Two strictly correlated electrons in a dome-shaped cloud with an exponential core

In continuous three-dimensional space, two electrons have a density ρ that is the sum of a part ∝ exp(−2r), holding 0.5, and a part ∝ (1 − r²/100) for r < 10, holding 1.5. Pairs at distance d repel with w = exp(−d/5)/d. V is the least mean repulsion of any plan, a joint distribution of the two positions with density ρ.

Bounds on the repulsion are rounded outwards (lower ones down, upper ones up). Gaps come from the printed numbers.

The distance is at most r₁ + r₂, with equality on opposite sides of the centre. Its mean is therefore at most ∫rρ = 0.5·1.5 + 1.5·6.25 = 10.125, and as w is falling and convex, V ≥ w(∫rρ) ≥ 0.0130. Convexity also makes it best to match small radii with large ones, since swapping partners brings two distances closer together whenever one pair has both larger radii. With N(r) the mean number within r, the optimal plan has N(r₁) = t and N(r₂) = 2 − t, for t uniform in (0, 1). The two radii meet at r = 5.46.

To bound its energy, cut t into K equal slices. Since w is convex, a pair's mean repulsion in a slice is at least w at its mean distance (Jensen), and at most the chord of w there, drawn across all distances that the positions' ranges allow (w at the least, if they are unbounded). For K = 5, with the chords from unrounded radii:
t | inner radius | outer radius | mean distance | repulsion ≥ | ≤
0 to 0.2 | 0 to 1.12 | 8.48 to ∞ | 0.7334 + 9.022 | 0.01456 | 0.02164
0.2 to 0.4 | 1.12 to 1.95 | 7.69 to 8.48 | 1.509 + 8.073 | 0.01535 | 0.01588
0.4 to 0.6 | 1.95 to 3.26 | 6.97 to 7.69 | 2.56 + 7.33 | 0.01398 | 0.01472
0.6 to 0.8 | 3.26 to 4.52 | 6.25 to 6.97 | 3.92 + 6.61 | 0.01155 | 0.01211
0.8 to 1 | 4.52 to 5.46 | 5.46 to 6.25 | 5.005 + 5.861 | 0.01047 | 0.01085

Averaging over the slices, with the last upper bound standing for V in gap/V:
K | V ≥ | V ≤ | gap/V | time
1 | 0.0130 | 0.0616 | 368% | <0.01 s
2 | 0.0131 | 0.0233 | 77% | <0.01 s
5 | 0.013182 | 0.015040 | 14% | <0.01 s
20 | 0.013196 | 0.013377 | 1.4% | 0.03 s
100 | 0.0131973 | 0.0132121 | 0.11% | 0.1 s
500 | 0.01319736 | 0.01319878 | 0.011% | 0.6 s

The dual certificate is the Kantorovich potential u, with u′(r) = w′(r + f), where f is the partner's radius, and u(∞) = 0. Then u(r₁) + u(r₂) − w(d) is greatest on the plan, where it equals 0.0531, so V = ∫ρu − 0.0531. Uncertified values:
r | N(r) | f | w(r + f) | u(r) | u(f)
0.28 | 0.010 | 9.70 | 0.0136 | 0.0519 | 0.0148
0.55 | 0.050 | 9.29 | 0.0142 | 0.0508 | 0.0165
0.95 | 0.151 | 8.70 | 0.0150 | 0.0490 | 0.0191
1.5 | 0.301 | 8.064 | 0.0154 | 0.0465 | 0.0220
2.2 | 0.446 | 7.52 | 0.0147 | 0.0432 | 0.0245
3.3 | 0.606 | 6.95 | 0.0126 | 0.0387 | 0.0269
4.2 | 0.743 | 6.46 | 0.0111 | 0.0356 | 0.0286
5 | 0.897 | 5.88 | 0.0104 | 0.0331 | 0.0304
5.7 | 1.059 | 5.20 | 0.0104 | 0.0310 | 0.0325
6.6 | 1.296 | 3.96 | 0.0115 | 0.0281 | 0.0364
7.7 | 1.603 | 1.93 | 0.0151 | 0.0237 | 0.0445
8.7 | 1.848 | 0.953 | 0.0150 | 0.0191 | 0.0490